An electron in a disc with a magnetic field and a flux line: Temple and Lehmann bounds

In effective atomic units, H = ½(−i∇ + A)² acts in the 2D continuum region r < 2, with ψ = 0 at r = 2. The vector potential A_φ = r + 0.5/r describes a uniform field B = 2 and a line of 0.5 flux quanta at the centre. States go as e^(imφ). The wave function is regular at r = 0. Enclose E, the lowest level with m = −1. Levels are counted within that sector.

Bounds, including intermediate ones, are rounded outwards (lower ones down, upper ones up). Gaps and percentages come from the printed numbers.

If E < ρ ≤ E₂, the second level, then (H − E)(H − ρ) ≥ 0. That gives Temple's E ≥ ⟨H⟩ − variance/(ρ − ⟨H⟩) whenever ⟨H⟩ < ρ. Here ½(m/r + A_φ)² = 0.125/r² − 0.5 + ½r², so the kinetic energy has angular momentum 1/2. Since −0.5 + ½r² ≥ −0.5, and the second level without it is at least 4.934, E₂ ≥ 4.434. Rounding down, take ρ = 4.4.

Put r = 2x and write the radial function as r^(1/2) f(x). On 0 < x < 1,
  Hf = [−x f″ − 2f′ − (4x − 16x³)f]/(8x).
The measure is x² dx, and f needs f(1) = 0. The first three basis functions are
  f₁ = 1 − x²,  Hf₁ = 1/4 + (5/2)x² − 2x⁴
  f₂ = x² − x⁴,  Hf₂ = −3/4 + 2x² + (5/2)x⁴ − 2x⁶
  f₃ = x⁴ − x⁶,  Hf₃ = −(5/2)x² + (19/4)x⁴ + (5/2)x⁶ − 2x⁸
i, j | ⟨fᵢ, fⱼ⟩ | ⟨fᵢ, Hfⱼ⟩ | ⟨Hfᵢ, Hfⱼ⟩
1, 1 | 8/105 | 71/630 | 433/1584
1, 2 | 8/315 | 41/770 | 197047/720720
2, 2 | 8/693 | 3889/90090 | 58523/144144
1, 3 | 8/693 | 61/2002 | 182167/720720
2, 3 | 8/1287 | 2797/90090 | 98129/222768
3, 3 | 8/2145 | 5663/218790 | ≈0.537185849

Alone, f₁ has ⟨H⟩ = 71/48 ≈ 1.4792 and variance 1.400. Subtracting 1.400/2.921 ≈ 0.4793 gives E ≥ 0.999.
The 2×2 secular equation 9152ε² − 73568ε + 79201 = 0 has roots 1.2806 and 6.7579 (rounded up), so E ≤ 1.2806. Lehmann's vector, which maximizes the Temple bound, is near
  f = 2f₁ − f₂ = 2 − 3x² + x⁴,
  Hf = 5/4 + 3x² − (13/2)x⁴ + 2x⁶,
with ⟨H⟩ = 25313/19344 ≈ 1.30857 and variance 0.17768. Subtracting 0.17768/3.0914 ≈ 0.05748 gives E ≥ 1.2510.
The 3×3 secular equation ε³ − 25.0331ε² + 126.948ε − 122.574 ≈ 0 has roots 1.2653, 5.2242 and 18.544 (rounded up), so E ≤ 1.2653. Lehmann's vector is near
  f = 8f₁ − 8f₂ + 3f₃ = 8 − 16x² + 11x⁴ − 3x⁶,
  Hf = 8 − (7/2)x² − (87/4)x⁴ + (47/2)x⁶ − 6x⁸,
with ⟨H⟩ ≈ 1.26816 and variance 0.01476. Subtracting 0.01476/3.132 ≈ 0.00471 gives E ≥ 1.26345.

More polynomials close the gap, which is given relative to Δ = E₂ − E ≈ 3.82:
functions | Ritz upper | Temple with Ritz's vector | Lehmann lower | gap/Δ | seconds
1 | 1.48 | 0.99 | 0.99 | 0.13 | 0.001
2 | 1.281 | 1.164 | 1.251 | 0.0079 | 0.002
3 | 1.2653 | 1.2569 | 1.2634 | 5.0e-4 | 0.003
4 | 1.264825 | 1.264516 | 1.264741 | 2.2e-5 | 0.005
6 | 1.264816440 | 1.264816372 | 1.264816423 | 4.5e-9 | 0.008

The lower bound that each floor gives, with three functions (the last is min Hψ/ψ for a polynomial with one node):
floor | ρ | Lehmann
potential's minimum | 4.434 | 1.26351
local energy | 5.08 | 1.26477
At ρ = 4.4, raising the lower bound from 1.2634 to 1.264816423 closes 75% of the 3-function gap.

Local-energy bounds on the same level as the outer wall moves:
outer wall's r | lower | upper
1.4 | 2.2906 | 2.2907
1.8 | 1.4625 | 1.4626
2 | 1.2648 | 1.2649
2.6 | 1.0350 | 1.0351